Zero-range trimers of two identical ⁴He bosons and one ⁷Li atom

Two identical ⁴He bosons and one ⁷Li atom are at rest in the continuum, with orbital angular momentum L = 0. Units are such that ħ²/2m = 1 and 4/7. The ⁴He–⁷Li and ⁴He–⁴He pairs have zero-range s-wave forces, which act only while the third particle's wave number q is below Λ = 1. The scattering length is a₁ = −20, −200, −3000, ∞, 5000, 200 or 10 for the first, with a₂ = −50. Enclose the trimers' energies E = −B.

Bounds and ranges are rounded outwards (lower ends down, upper ends up), with λ and each entry of Schur's maximum rounded up. Percentage excesses come from the printed bounds.

Counting levels. Below the dimer threshold, the number of levels under −B equals the number of eigenvalues above 1 of the Skorniakov–Ter-Martirosian kernel K(q, q′) on 0 < q < Λ (Birman–Schwinger). With k = ħ²/2m, a pair ij and its spectator l have kinetic energy κp² + νq², where κ = kᵢ + kⱼ and ν = kₗ + kᵢkⱼ/κ, and d(q) is the pair's inverse scattering amplitude. Passing a particle k from a pair κ to a pair κ′ contributes w/(π sin φ) times the Legendre function Q₀(z) = artanh(1/z), where sin φ = k/√(κκ′) and w counts the exchanges:
⁴He–⁷Li has κ = 11/7 and ν = 15/11, so d₁(q) = √((105/121)q² + (7/11)B) − 1/a₁;
⁴He–⁴He has κ = 2 and ν = 15/14, so d₂(q) = √((15/28)q² + (1/2)B) − 1/a₂;
w = 1 and sin φ ≈ 0.3636 give K₁₁ ≈ 0.8754 Q₀[((11/7)q² + (11/7)q′² + B)/((8/7)qq′)]/√(d₁(q) d₁(q′));
w = √2 and sin φ ≈ 0.5641 give K₁₂ ≈ 0.7980 Q₀[(2q² + (11/7)q′² + B)/(2qq′)]/√(d₁(q) d₂(q′)).
K is symmetric, and its other blocks vanish. These decimals are rounded, and everything is calculated from the unrounded κ, ν and sin φ.

Scale invariance. At B = 1/a = 0 and without the cut-off, each block multiplies q^(is − 1/2) by 2w sinh(φs)/[s sin 2φ cosh(πs/2)], with q measured in units of √κ. At s = 0 these form the matrix [1.0987, 1.8197; 1.8197, 0], whose top eigenvalue is at most λ = 2.451. It falls to 1 at s₀ ∈ [1.01861, 1.01862], so when every a is infinite there is an Efimov tower, with energy ratios tending to exp(2π/s₀) ≈ 477.4. Since Q₀ is positive and falls as B grows, Schur's test rules out levels below −B if d(q) ≥ λq√(ν/κ) for all q < Λ. Take a₁ = 10, where the threshold is at B ≈ 0.01571. The worst q is Λ, so B ≤ max of κ(λΛ√(ν/κ) + 1/a)² − νΛ², that is of 7.57 and 5.23.

Sharper tests. A trace of K² or K⁴ below 1 also excludes levels. For two-sided bounds, K is interpolated at n Gauss points on each of about 5 panels (more at shallower depths). Analyticity bounds the error in the Hilbert–Schmidt norm by a δ ∝ 3⁻ⁿ, and no eigenvalue moves by more. For the lowest level:
test | B ≥ | B ≤ | its excess over the best lower bound | time
Schur's test | – | 7.57 | 7697% | <0.01 s
tr K² < 1 | – | 0.137 | 41% | 0.05 s
tr K⁴ < 1 | – | 0.102 | 5.1% | 0.06 s
n = 7, δ ≈ 0.063 | 0.062 | 0.13 | 34% | 0.1 s
n = 10, δ ≈ 0.0023 | 0.0962 | 0.0980 | 0.94% | 0.07 s
n = 14, δ ≈ 2.9×10⁻⁵ | 0.097076 | 0.097097 | 0.011% | 0.09 s
n = 19, δ ≈ 1.2×10⁻⁷ | 0.09708639 | 0.09708663 | 0.00025% | 0.1 s
At that level K's largest eigenvalues in size are about 1.000, −0.504, 0.165, −0.086 and 0.027; all but the 1 are slack in the traces. The leading eigenvector is 66% ⁴He–⁷Li and 34% ⁴He–⁴He. As the depth below threshold shrinks, the three highest eigenvalues rise (uncertified; the trace runs over all, unrounded):
depth | first | second | third | tr K²
8 | 0.0329 | 9.0×10⁻⁵ | 3.3×10⁻⁷ | 0.001404
0.8 | 0.3397 | 0.0157 | 0.00084 | 0.1478
0.08 | 1.005 | 0.1671 | 0.0278 | 1.303
0.008 | 1.609 | 0.4377 | 0.1066 | 3.373
0.0008 | 2.013 | 0.6268 | 0.1653 | 5.196
8×10⁻⁶ | 2.291 | 0.7348 | 0.1962 | 6.591

The spectrum, with n = 19 (14 for the last column) and up to five levels. Depths are measured from the threshold.
a₁ | threshold B | depths of the levels | any other is shallower than
−20 | 0 | [0.03452, 0.03453] | 1×10⁻⁹
−200 | 0 | [0.04977, 0.04978] | 1×10⁻⁹
−3000 | 0 | [0.05151, 0.05152]; [1.039×10⁻⁵, 1.040×10⁻⁵] | 1×10⁻⁹
∞ | 0 | [0.05164, 0.05165]; [1.428×10⁻⁵, 1.429×10⁻⁵] | 1×10⁻⁹
5000 | 6.286×10⁻⁸ | [0.05171, 0.05172]; [1.672×10⁻⁵, 1.673×10⁻⁵]; [4.854×10⁻⁹, 4.855×10⁻⁹] | 1×10⁻⁹
200 | 3.929×10⁻⁵ | [0.05351, 0.05352]; [6.791×10⁻⁵, 6.792×10⁻⁵] | 4×10⁻⁹
10 | 0.01571 | [0.08137, 0.08138] | 2×10⁻⁶
At a₁ = −20, −200 and −3000 the trimer is Borromean, as no pair binds.